16 strictly correlated electrons in a Gaussian cloud with a dome-shaped core

In continuous three-dimensional space, 16 electrons have a density ρ that is the sum of a part ∝ (1 − r²/4)² for r < 2, holding 1.5, and a part ∝ exp(−r²/4), holding 14.5. Pairs at distance d repel with w = 1/d. V is the least mean repulsion of any plan, a joint distribution of the 16 positions with density ρ.

Bounds on V are rounded outwards (lower ones down, upper ones up), and percentages come from the printed numbers unless stated otherwise.

A first bound uses only ∫r²ρ = 1.5·(4/3) + 14.5·6 = 89. As Σ_{i<j} d² = 16Σ|r_i|² − |Σr_i|², the mean d² of the 120 pairs is at most (2/15)·89 ≈ 11.87, and since w is falling and convex in d², V is at least 120 times w at that d²: V ≥ 34.8.

Upper bounds. The mean number N(r) within r is 1, 2, … at r = 0.806, 1.05, 1.24, 1.40, 1.56, 1.72, 1.88, 2.05, 2.22, 2.39, 2.58, 2.78, 3.02, 3.32, 3.77. Cut ρ into 1600 thin shells of equal weight, deal them into 100 equally likely configurations, optimize each one's angles and rotate it at random. Placing electrons at N(r) = t, 1 + t, 2 + t, … for 0 < t < 1 gives V ≤ 43.170, the zigzag t, 2 − t, 2 + t, 4 − t, 4 + t, … gives 43.120, and annealing the deal gives 43.107 (9 s).

Lower bounds. Suppose w ≥ g = u(r) + u(r′) + Σ_{l≤L} K_l(r, r′) P_l(cos θ) at all radii and mutual angles θ, where each kernel K_l is positive semidefinite. Summed over all pairs and self-pairs, its term is a sum of squared multipole moments, which average at least those of ρ (zero for l > 0). So V ≥ 15∫ρu + ½∬ρρK₀ − ½Σ∫ρK_l(r, r). A semidefinite program finds g in 20 radial splines, and interval arithmetic checks it everywhere, lowering it slightly where needed. Gaps to the best plan are relative to its repulsion:
L | unknowns | V ≥ | gap | time | g at r = r′ = 2
0 | 210 | 31.116 | 28% | 5 s | 0.250
1 | 420 | 40.445 | 6.2% | 8 s | 0.353 + 0.154 cos θ
2 | 630 | 42.270 | 1.9% | 12 s | 0.385 + 0.204 cos θ + 0.069 P₂
3 | 840 | 42.962 | 0.34% | 13 s | 0.407 + 0.244 cos θ + 0.115 P₂ + 0.041 P₃
4 | 1050 | 43.054 | 0.12% | 14 s | 0.415 + 0.260 cos θ + 0.138 P₂ + 0.057 P₃ + 0.015 P₄
6 | 1470 | no gain | 0.12% | 20 s | 0.415 + 0.261 cos θ + 0.138 P₂ + 0.058 P₃ + 0.015 P₄
Terms of g under 0.0005 in size are left out.

So 43.054 ≤ V ≤ 43.107. What follows is uncertified. In the best plan, multipole fluctuations account for 2% of the unrounded gap (l = 0), 6% (l = 1), 13% (l = 2), 8% (l = 3) and 8% (l = 4). The rest is any other l, w − g on the plan's pairs, and discretization.

The bound's derivative approximates the Kantorovich potential v = δV/δρ; a trap −v would balance the repulsion. The last three columns are averages over the best plan, for an electron at r and for the count within r:
r | N(r) | ρ | v − v(4.6) | r² × outward force | distance to nearest neighbour | count's variance
0.46 | 0.20 | 0.48 | 4.90 | 0.17 | 1.4 | 0.2
0.67 | 0.60 | 0.45 | 4.70 | 0.50 | 1.4 | 0.2
1.1 | 2.26 | 0.34 | 4.14 | 1.81 | 1.5 | 1.0
1.4 | 3.97 | 0.25 | 3.67 | 3.16 | 1.5 | 0.1
1.6 | 5.23 | 0.20 | 3.35 | 4.19 | 1.5 | 0.8
1.9 | 7.10 | 0.13 | 2.86 | 5.72 | 1.7 | 1.2
2.2 | 8.90 | 0.097 | 2.40 | 7.17 | 1.8 | 1.8
2.5 | 10.60 | 0.068 | 1.98 | 8.44 | 2.0 | 1.4
2.8 | 12.08 | 0.046 | 1.59 | 9.53 | 2.2 | 1.6
3.2 | 13.63 | 0.025 | 1.14 | 10.70 | 2.4 | 0.3
4.1 | 15.44 | 0.0049 | 0.339 | 12.49 | 3.1 | 0.5
4.6 | 15.79 | 0.0016 | 0 | 13.09 | 3.4 | 0.2

How closely the rounded series for g follow w at r = r′ = 2 (rounded and not yet lowered, they can slightly exceed it):
θ | w | L = 1 | L = 2 | L = 4 | L = 6
15° | 1.915 | 0.502 | 0.644 | 0.846 | 0.848
30° | 0.966 | 0.486 | 0.605 | 0.745 | 0.746
45° | 0.653 | 0.462 | 0.546 | 0.617 | 0.618
60° | 0.500 | 0.430 | 0.478 | 0.498 | 0.499
75° | 0.411 | 0.393 | 0.410 | 0.410 | 0.410
90° | 0.354 | 0.353 | 0.351 | 0.352 | 0.352
105° | 0.315 | 0.313 | 0.305 | 0.314 | 0.314
120° | 0.289 | 0.276 | 0.274 | 0.288 | 0.288
150° | 0.259 | 0.220 | 0.251 | 0.258 | 0.257
180° | 0.250 | 0.199 | 0.250 | 0.251 | 0.249

Each program's dual is a relaxed pair distribution. In any plan 16 + 2⟨Σ_{i<j} P_l(cos θ)⟩ is a mean square, but these distributions need to keep it nonnegative only for l ≤ L:
l | L = 1 | L = 2 | L = 4 | L = 6 | plan
1 | 0.2 | 0.05 | 0.1 | 0.1 | 0.1
2 | −99 | 1.6 | 0.3 | 0.3 | 0.5
3 | 37 | −93 | 4 | 4 | 5
4 | 97 | 101 | 4 | 4 | 2.8
5 | −10 | 5 | 5 | 6 | 3
6 | −44 | 72 | 66 | 67 | 57